Quantum bond vibrations in a C₁₆H₁₀²⁻ skeleton with one four-membered ring, two five-membered rings and one six-membered ring

In a Su–Schrieffer–Heeger model without Coulomb terms, 18 π electrons in all, each of spin ½, move on 16 carbon atoms, bonded along 1–2–3–4–5–2, 1–10–9–8–3, 4–6–7–8, 6–11–12–13–14–15–16–12. The one-electron matrix h has −t on each of the 19 bonds, and each t is the coordinate of its own untruncated oscillator, with the potential (t − 1)²/κ and the quantum ω. In units of an unstrained bond's hopping, κ = 0.4 and ω = 0.1. Enclose the ground energy E, counted from the free oscillators' zero-point energy.

Bounds are rounded outwards (lower ones down, upper ones up), and both terms of a bond's energy are rounded so as to lower it. The tables' gaps come from the printed numbers.

At t = 1, det(x + h) = (x² + x − 1)(x¹⁴ − x¹³ − 17x¹² + 16x¹¹ + 108x¹⁰ − 96x⁹ − 320x⁸ + 268x⁷ + 447x⁶ − 349x⁵ − 252x⁴ + 181x³ + 26x² − 15x − 1). The occupied Hückel levels are −2.577, −2.150, −1.664, −1.558, −1.143, −0.683, −0.618, −0.350, 0.063, which before rounding give −21.359. A Lewis structure that doubles 1–10, 2–5, 3–4, 6–7, 8–9, 11–12, 13–14, at t = 1.4, gives E ≤ −7·2.4 = −16.8.

At any geometry the electrons' energy is at least −tr|X| + 2μ, with X = h − μ, and tr|X| ≤ tr(A + XA⁻¹X)/2 for every matrix A > 0. That is quadratic in the t's, so H lies above a set of softened harmonic oscillators. For μ = 0 and a diagonal A, each atom adds −A/2. A bond gains −ct², with c the mean of 1/A on its two atoms, and its ground energy is −c/(1 − κc) + (ω/2)(√(1 − κc) − 1).
A = 1.9, as in McClelland's bound, gives E ≥ −16·0.95 − 19(0.6667 + 0.0056) = −27.9737. Better, take A = 1.8 on the ten atoms with two bonds and 2.2 on the six atoms with three bonds:
five bonds of type 2–2: c = 5/9, 1 − κc = 7/9, energy −0.7143 − 0.006
ten bonds of type 2–3: c = 50/99, 1 − κc = 79/99, energy −0.633 − 0.0054
four bonds of type 3–3: c = 5/11, 1 − κc = 9/11, energy −0.5556 − 0.0048
So E ≥ −(10·1.8 + 6·2.2)/2 − 5·0.7203 − 10·0.6384 − 4·0.5604 = −27.8271.

From above, relaxing the bonds to t = 1 + κp, with p the bond order, moves the levels to −3.11, −2.66, −2.07, −1.90, −1.41, −0.81, −0.81, −0.48, 0.09, at an elastic cost of 2.484. From the unrounded levels, that determinant gives E ≤ −23.833, and mixing in states with one phonon and one electron–hole pair gives E ≤ −23.883 (50 ms). The unrounded levels' HOMO–LUMO gap goes from 0.237 to 0.324. The tables give upper minus lower bound relative to the upper bound's gain over Hückel, here 2.524. The choice A = |X|, with μ at the Fermi level, makes the inequality exact at one geometry. At the relaxed one its diagonal is 1.61, 1.86, 1.69, 1.79, 1.27, 1.97, 1.46, 1.99, 1.58, 1.67, 1.41, 1.98, 1.60, 1.66, 1.66, 1.60. The first two rows are worked above, and the last bound is a separate certificate with a full matrix A.
A | E ≥ | gap
a number | −27.9737 | 162%
by number of bonds | −27.8271 | 156%
|X| with every t ≈ 1.22 | no bound: the oscillators are unstable | undefined
|X| at the relaxed geometry | no bound: the oscillators are unstable | undefined
optimized (30 ms) | −24.101 | 8.6%

The optimized A leaves frequencies of 0.35 to 0.91 times ω. Against the determinant it loses 0.268, 14% of that in the potential's minimum and 86% in zero-point energy, while the phonon admixture gains 0.050. Uncertified:
bonds | Hückel p | relaxed t | mean t in the lower bound
1–2 | 0.69 | 1.29 | 1.27
1–10 | 0.58 | 1.22 | 1.23
2–3 | 0.41 | 1.16 | 1.16
2–5 | 0.43 | 1.16 | 1.17
3–4 | 0.43 | 1.17 | 1.17
3–8 | 0.52 | 1.21 | 1.21
4–5 | 0.54 | 1.23 | 1.22
4–6 | 0.49 | 1.19 | 1.19
6–7 | 0.53 | 1.21 | 1.22
6–11 | 0.59 | 1.25 | 1.23
7–8 | 0.60 | 1.24 | 1.23
8–9 | 0.51 | 1.19 | 1.20
9–10 | 0.73 | 1.30 | 1.29
11–12 | 0.56 | 1.22 | 1.21
12–13, 12–16 | 0.53 | 1.21 | 1.21
13–14, 15–16 | 0.71 | 1.29 | 1.28
14–15 | 0.58 | 1.23 | 1.23

one change | range of relaxed t | E ≥, relaxed A | E ≥, optimized A | E ≤ | gap
ω = 0.03 | as above | unstable | −23.928 | −23.849 | 3.2%
ω = 0.3 | as above | unstable | −24.513 | −23.963 | 21%
ω = 0.5 | as above | unstable | −24.874 | −24.027 | 32%
ω = 1 | as above | unstable | −25.673 | −24.151 | 55%
κ = 0.1 | 1.04 to 1.07 | −22.056 | −22.052 | −21.990 | 9.8%
κ = 0.2 | 1.08 to 1.15 | −22.755 | −22.738 | −22.622 | 9.2%
κ = 0.3 | 1.12 to 1.23 | unstable | −23.420 | −23.253 | 8.8%
κ = 1.2 | 1.21 to 2.01 | unstable | −29.595 | −28.995 | 7.9%
κ = 1.5 | 1.21 to 2.32 | unstable | −31.688 | −30.957 | 7.6%